Ground state of 9 particles with the logarithmic repulsion −ln r on an open cylinder

9 identical classical particles lie on the cylinder ρ = 1, 0 ≤ z ≤ 1 (ρ is the distance from the z axis). Each of the 36 pairs adds v = −ln r, with r the straight-line distance. Enclose the lowest energy E₀ over all configurations.

Bounds are rounded outwards (lower ones down, upper ones up). Gaps come from the printed bounds, and shares of the gap are rounded so that they add up.

The tangent in r² at r = 1.68 gives v ≥ −0.018794 − 0.17716r² (rounded outwards). All points lie in a ball of squared radius 1.25, so Σ_pairs r² ≤ 101.25, and E₀ ≥ −18.62. A regular 9-gon at ρ = 1 has the distances 0.684, 1.286, 1.732, 1.97. Unrounded, they give v = 0.380, −0.251, −0.549, −0.678, so E₀ ≤ −9.88.

The best of 600 numerical descents (point group Cs), with its particles grouped by place on the meridian, and with distances and energies from the unrounded positions:
particles | ρ | z | azimuths φ (°) | nearest r | Σv within
5 | 1 | 0 | 0 66 138 213 288 | 1.04 to 1.22 | −4.011
4 | 1 | 1 | 82 170 256 344 | 1.04 to 1.14 | −2.764
Pairs between rows add −9.655. The total, verified and rounded up, gives E₀ ≤ −16.430.

Let K(x, x′) = Σ_m K_m(s, s′) cos m(φ − φ′), s being the place on the meridian. If each K_m is a positive semidefinite form in a few functions of s, then Σ_ij K, with i = j included, is a sum of squares. Subtracting it and sharing the one-body terms among the pairs gives E₀ ≥ 36 min [v − 2K(x, x′) + W(x) + W(x′)] with W = −K(x, x)/8. With functions adapted to the trial configuration above, a semidefinite program picks K at sampled positions, and the minimum is then bounded rigorously on small cells that cover all positions. Its dual, the relaxed optimum, is a pair distribution that no configuration need have. The table gives its (uncertified) particle count and mean z in zones cut midway between the rows above. Gaps are relative to 9a|v′(a)| = 9.00, with a = 1.14 the median nearest distance.
functions for m = 0, 1, … | relaxed optimum | lower bound | gap | seconds
3 1 1 | 4.41 at ≈0, 4.59 at 1 | −17.91 | 16% | 3.9
3 2 2 1 | 4.48 at ≈0, 4.52 at 1 | −16.616 | 2.1% | 3.9
4 3 3 2 2 1 | 4.5 at ≈0, 4.5 at 1 | −16.565 | 1.5% | 4.2
5 4 4 4 3 3 2 2 | 4.5 at ≈0, 4.5 at 1 | −16.561 | 1.5% | 4.4
7 6 6 5 5 5 4 4 3 3 2 1 | 4.5 at ≈0, 4.5 at 1 | −16.558 | 1.4% | 4.5

A harmonic costs nothing on a thin ring where its own sum vanishes. On the trial's largest row, the unrounded angles give Σ_ij cos m(φ − φ′) = 0.03, 0.01, 0.01, 0.47, 23.56, 0.87, 0.11, 0.04, 2.43, 19.59, 2.45 for m = 1 to 11. Of the best kernel's gap of 0.128 (with shares from unrounded values), 80% is the trial's Σ_ij K, led by m = 0 (55%), m = 4 (14%), m = 1 (4%) and m = 8 (4%). Passing from sampled positions to whole cells loses under 1%, and the rest is pairs above the minimum.

The number n of particles with z < 0.5 is 5 in the trial and 4.5 in the best kernel's relaxed optimum. Once n is fixed, pairs with two, one or no particles there can have separate minima. For n = 5 a new kernel gives 10 × (−0.411227) + 20 × (−0.461117) + 6 × (−0.52174) ≥ −16.466. One more kernel is made for n = 0 to 4 together and one for n = 6 to 9 together (12 s in all), and each n takes the best bound from any kernel, the earlier ones included:
n | E, at least
0 to 2 | −15.653
3 | −16.045
4 | −16.465
5 | −16.466
6 | −15.728
7 | −14.743
8 to 9 | −13.927
Bounds above −16.430 rule out all but n = 4 and 5 for a ground state. In all, −16.466 ≤ E₀ ≤ −16.430, a gap of 0.40% against the tangent's 24%.